A ground-state bootstrap for a spin-½ chain with XIX, XXZ and ZYY terms

Each site n ∈ ℤ has a spin ½, with Pauli matrices Xₙ, Yₙ, Zₙ, and

H = Σₙ [−XₙXₙ₊₂ − XₙXₙ₊₁Zₙ₊₂ + 0.75 ZₙYₙ₊₁Yₙ₊₂].

Without a trial state, bound ⟨XₙXₙ₊₂⟩ and the energy per site, e, in every translation-invariant ground state.

Bounds are rounded outwards (lower ones down, upper ones up). Widths and percentages come from the printed bounds.

A ground state is stationary and no local operator A can lower its energy, so ⟨[H, A]⟩ = 0 and ⟨A†[H, A]⟩ ≥ 0. Here

[H, Xₙ] = 2i(−Xₙ₋₂Xₙ₋₁Yₙ − 0.75Zₙ₋₂Yₙ₋₁Zₙ − 0.75Zₙ₋₁ZₙYₙ₊₁ + 0.75YₙYₙ₊₁Yₙ₊₂),
[H, Yₙ] = 2i(−Xₙ₋₂Zₙ − ZₙXₙ₊₂ + Xₙ₋₂Xₙ₋₁Xₙ − Xₙ₋₁ZₙZₙ₊₁ − 0.75XₙYₙ₊₁Yₙ₊₂ − ZₙXₙ₊₁Zₙ₊₂),
[H, Zₙ] = 2i(Xₙ₋₂Yₙ + YₙXₙ₊₂ + 0.75Zₙ₋₂Yₙ₋₁Xₙ + Xₙ₋₁YₙZₙ₊₁ + 0.75Zₙ₋₁XₙYₙ₊₁ + YₙXₙ₊₁Zₙ₊₂).

A semidefinite program over locally translation-invariant density matrices on four spins gives only ⟨XₙXₙ₊₂⟩ ≥ −1. Each line adds one equation, or the real part of one inequality, rescaled and with its strings translated to the origin. It was picked for its gain and brevity, from up to 12 violated ones tried at that step. Its value at the previous optimum and the program's new bound follow. Any last steps that gained almost nothing are left out.
- A = Z₂ − 2Y₁Y₂: ⟨36X₁X₃ − 7Z₁Z₃ + 20X₁X₂Z₃ + 4Z₁X₂X₃ − 15Z₁Y₂Y₃ + 4X₁Z₃X₄ − 4X₁X₂X₃X₄ − 3Y₁Y₂Y₃Y₄⟩ ≥ 0 (was −38.66), and now ⟨XₙXₙ₊₂⟩ ≥ −0.540.
- A = Y₁X₂ − 3iZ₁Z₂: ⟨21Z₁Z₂ + 164X₁X₃ + 9Y₁Y₃ + 68X₁X₂Z₃ − 60Z₁Y₂Y₃ − 12X₁Z₂X₄ + 21X₁X₂Y₃Y₄ − 12X₁Z₂X₃Z₄ − 9Z₁Y₂Z₃Y₄⟩ ≥ 0 (was −37.01), and now ⟨XₙXₙ₊₂⟩ ≥ −0.471.
- A = 2Y₁Z₂ − iZ₁X₂: ⟨2Z₁Z₂ + 80X₁X₃ − 6Y₁Y₃ + 44X₁X₂Z₃ − 21Z₁Y₂Y₃ − 8X₁Z₂X₄ − 2X₁X₂Y₃Y₄ − 8X₁Z₂X₃Z₄ + 6Z₁Y₂Z₃Y₄⟩ ≥ 0 (was −12.44), and now ⟨XₙXₙ₊₂⟩ ≥ −0.427.
- A = X₁Y₂: ⟨7Z₁Z₂ − 4X₁X₃ − 3Y₁Y₃ + 4X₁X₂Z₃ + 4X₁Z₂X₄ + 7X₁X₂Y₃Y₄ + 4X₁Z₂X₃Z₄ + 3Z₁Y₂Z₃Y₄⟩ = 0 (was 4.43), and now ⟨XₙXₙ₊₂⟩ ≥ −0.409.

Starting afresh from ⟨XₙXₙ₊₂⟩ ≤ 1:
- A = Y₁X₂: ⟨7Z₁Z₃ + 4Z₁X₂X₃ + 4X₁Z₃X₄ − 4X₁X₂X₃X₄ − 3Y₁Y₂Y₃Y₄⟩ = 0 (was −2.66), and still ⟨XₙXₙ₊₂⟩ ≤ 1.
- A = Z₁ + 3X₁X₂: ⟨8X₁X₃ − 21Z₁Z₃ + 80X₁X₂Z₃ − 12Z₁X₂X₃ − 60Z₁Y₂Y₃ − 12X₁Z₃X₄ − 12X₁X₂X₃X₄ − 9Y₁Y₂Y₃Y₄⟩ ≥ 0 (was −34.00), and now ⟨XₙXₙ₊₂⟩ ≤ 0.988.
- A = 3X₁ + Z₁X₂: ⟨8X₁X₃ − 3Z₁Z₃ + 40X₁X₂Z₃ − 12Z₁X₂X₃ − 90Z₁Y₂Y₃ − 12X₁Z₃X₄ − 12X₁X₂X₃X₄ + 9Y₁Y₂Y₃Y₄⟩ ≥ 0 (was −16.88), and now ⟨XₙXₙ₊₂⟩ ≤ 0.980.

Starting afresh from e ≤ 1.835:
- A = Y₂ − iZ₁X₂: ⟨8X₁X₃ + 8X₁X₂Z₃ + 4Y₁Y₂Z₃ − 6Z₁Y₂Y₃ + 3Z₁Y₃Y₄⟩ ≥ 0 (was −19.27), and now e ≤ 0.619.
- A = X₁Y₂ + Y₁X₂: ⟨8X₁X₃ + 12X₁X₂Z₃ − 4Y₁Y₂Z₃ + 3Z₁X₂X₃ − 9Z₁Y₂Y₃ + 4X₁X₂Z₄ − 3Z₁Y₃Y₄⟩ ≥ 0 (was −17.96), and now e ≤ 0.295.
- A = X₁ + 2iY₁Z₂: ⟨64X₁X₃ + 52X₁X₂Z₃ − 12Z₁X₂X₃ − 21Z₁Y₂Y₃ − 16X₁X₂Z₄⟩ ≥ 0 (was −43.81), and now e ≤ 0.094.

The state may be averaged over complex conjugation and over the Pauli strings that commute with H, which settles many equations. With the remaining ones that fit the window (for single strings A within it), and the inequalities of all A on k adjacent spins, the bounds are as follows. Widths are those of e, relative to the estimate |e| ≈ 1.28574 from the trial state below.

spins | k | equations | ⟨XₙXₙ₊₂⟩ | e | width / |e| | time
3 | 1 | 0 | −0.893 to 1 | −1.940 to 0.001 | 151% | 0.05 s
4 | 2 | 2 | −0.394 to 0.968 | −1.835 to 0.001 | 143% | 0.09 s
5 | 3 | 4 | −0.095 to 0.886 | −1.369 to −0.512 | 67% | 0.3 s
6 | 4 | 18 | 0.050 to 0.831 | −1.3454 to −0.715 | 49% | 4 s

A matrix-product state of bond dimension 32 has ⟨XₙXₙ₊₂⟩ = 0.7622 and proves e ≤ −1.28574. On six spins:

conditions | ⟨XₙXₙ₊₂⟩
equations only | −0.884 to 0.884
equations, k = 1 | −0.506 to 0.884
equations, k = 2 | −0.297 to 0.884
equations, k = 3 | −0.068 to 0.862
equations, k = 4 | 0.050 to 0.831
e ≤ −1.28574 only | 0.459 to 0.897
equations, k = 4, e ≤ −1.28574 | 0.529 to 0.825

The interval from commutators, of width 0.781, is 1.8 times wider than the one from the trial energy, of width 0.438. On six spins positivity alone gives e ≥ −1.3472, and commutators raise that to −1.3454, closing about 3% of its gap to −1.28574. Without a trial state, the best bounds are 0.050 ≤ ⟨XₙXₙ₊₂⟩ ≤ 0.831 and −1.3454 ≤ e ≤ −0.715. They come from the first table's row for six spins. The programs' certificates are not printed.